Casimir inequalities for a spin-½ Heisenberg strip with four sites, one triangle and one pentagon per cell

Each cell n ∈ ℤ has spins aₙ, bₙ, cₙ and dₙ of length ½ (ħ = 1), and

H = Σₙ [−4 (aₙ·bₙ + aₙ·dₙ + dₙ·aₙ₊₁ + bₙ·cₙ + bₙ·bₙ₊₁) + 3 aₙ·cₙ].

Bound the ground-state energy per cell, e, in exact rationals by adding angular momenta.

Bounds and percentage ranges are rounded outwards (lower ends down, upper ends up), but a fraction's decimal after ≈ is rounded to the nearest. The gap and percentages come from the printed bounds.

Averaged over n, let x = ⟨aₙ·bₙ⟩, y = ⟨aₙ·cₙ⟩, z = ⟨aₙ·dₙ + dₙ·aₙ₊₁⟩/2, u = ⟨bₙ·cₙ⟩ and v = ⟨bₙ·bₙ₊₁⟩, so that e = −4x + 3y − 8z − 4u − 4v. A block here is two groups of spins, with one coupling inside each and one between them. The pairs in a group of total length A add up to [A(A + 1) − Σs(s + 1)]/2, and groups of lengths A ≥ B have a scalar product in [−B(A + 1), AB]. A block's lowest level, averaged over its images under the lattice's symmetries, is a linear inequality on the means, and a linear program combines these.

Single bonds give x ≤ 1/4, y ≥ −3/4, z ≤ 1/4, u ≤ 1/4 and v ≤ 1/4, so e ≥ −1 − 9/4 − 2 − 1 − 1 = −29/4 = −7.25.

Blocks of three spins:
- With a₁ + c₁ of length 0 or 1, −2 b₁·(a₁ + c₁) + a₁·c₁ is at least 0 − 3/4 = −3/4 or −1 + 1/4 = −3/4, so −2x + y − 2u ≥ −3/4 (the last optimum had −7/4).
Then e = 2(−2x + y − 2u) + y − 8z − 4v ≥ −3/2 − 3/4 − 2 − 1 = −21/4 = −5.25. An optimal point is x = −1/4, y = −3/4, z = 1/4, u = 1/4, v = 1/4. Such blocks of four, five or six gain nothing in x, y, z, u and v alone.

All two-group blocks of up to six among nine consecutive spins (ordered a₁, b₁, c₁, d₁, a₂, …), with 23 unknowns, stay at −21/4.

From above, take products of blocks in which two groups at full length are coupled to their least total spin. The projection theorem gives the moments, and a bond between blocks has their product. Periods of 1 and 2 cells were searched.
- Single spins, repeated every cell: point a₁, b₁, c₁, d₁ up. Then x = 1/4, y = 1/4, z = 1/4, u = 1/4 and v = 1/4, so e ≤ −17/4 = −4.25.
- Pairs: nothing lower was found.
- Up to five spins, repeated every cell: couple a₁ + d₁ (spin 1) with c₁ to total spin ½, pointing up, so that, for example, ⟨a₁·c₁⟩ = −1/2, ⟨aᶻ₁⟩ = 1/3 and ⟨cᶻ₁⟩ = −1/6; point b₁ up. Then x = 1/6, y = −1/2, z = (1/9 + 1/4)/2 = 13/72, u = −1/12 and v = 1/4, so e ≤ −77/18 ≈ −4.2778.

Numerically, locally translation-invariant density matrices on 11 spins certify e ≥ −4.784 (0.8 s for the best cluster tried), and a matrix-product state of bond dimension 32 certifies e ≤ −4.757 (0.7 s). The gap between the rational bounds −21/4 and −77/18 is 0.972, about 20% of |e| ≈ 4.757. By the numerical bounds, the rational lower bound's own error is 47 to 51% of that gap.

The matrix-product state has x = 0.0867, y = −0.5066, z = 0.2275, u = 0.0229 and v = 0.2447 (uncertified). Its excess over −21/4 is the sum of each inequality's slack times its multiplier:

inequality | slack | multiplier | product
−2x + y − 2u ≥ −3/4 | 0.0242 | 2 | 0.0484
y ≥ −3/4 | 0.2434 | 1 | 0.2434
z ≤ 1/4 | 0.0225 | 8 | 0.1800
v ≤ 1/4 | 0.0053 | 4 | 0.0212

These products, from the rounded means, add up to 0.4930.

With coupling J on the x, z, u and v bonds, e = Jx + 3y + 2Jz + Ju + Jv. The inequalities above give:

J | optimal x, y, z, u, v | e ≥
−12 to −6 | 1/4, 1/4, 1/4, 1/4, 1/4 | 3/4 + (5/4)J
−6 to 0 | 1/4, −3/4, 1/4, −1/4, 1/4 | −9/4 + (3/4)J

The trial state that gave −17/4 now has energy 3/4 + (5/4)J, so it is a ground state for −12 ≤ J ≤ −6.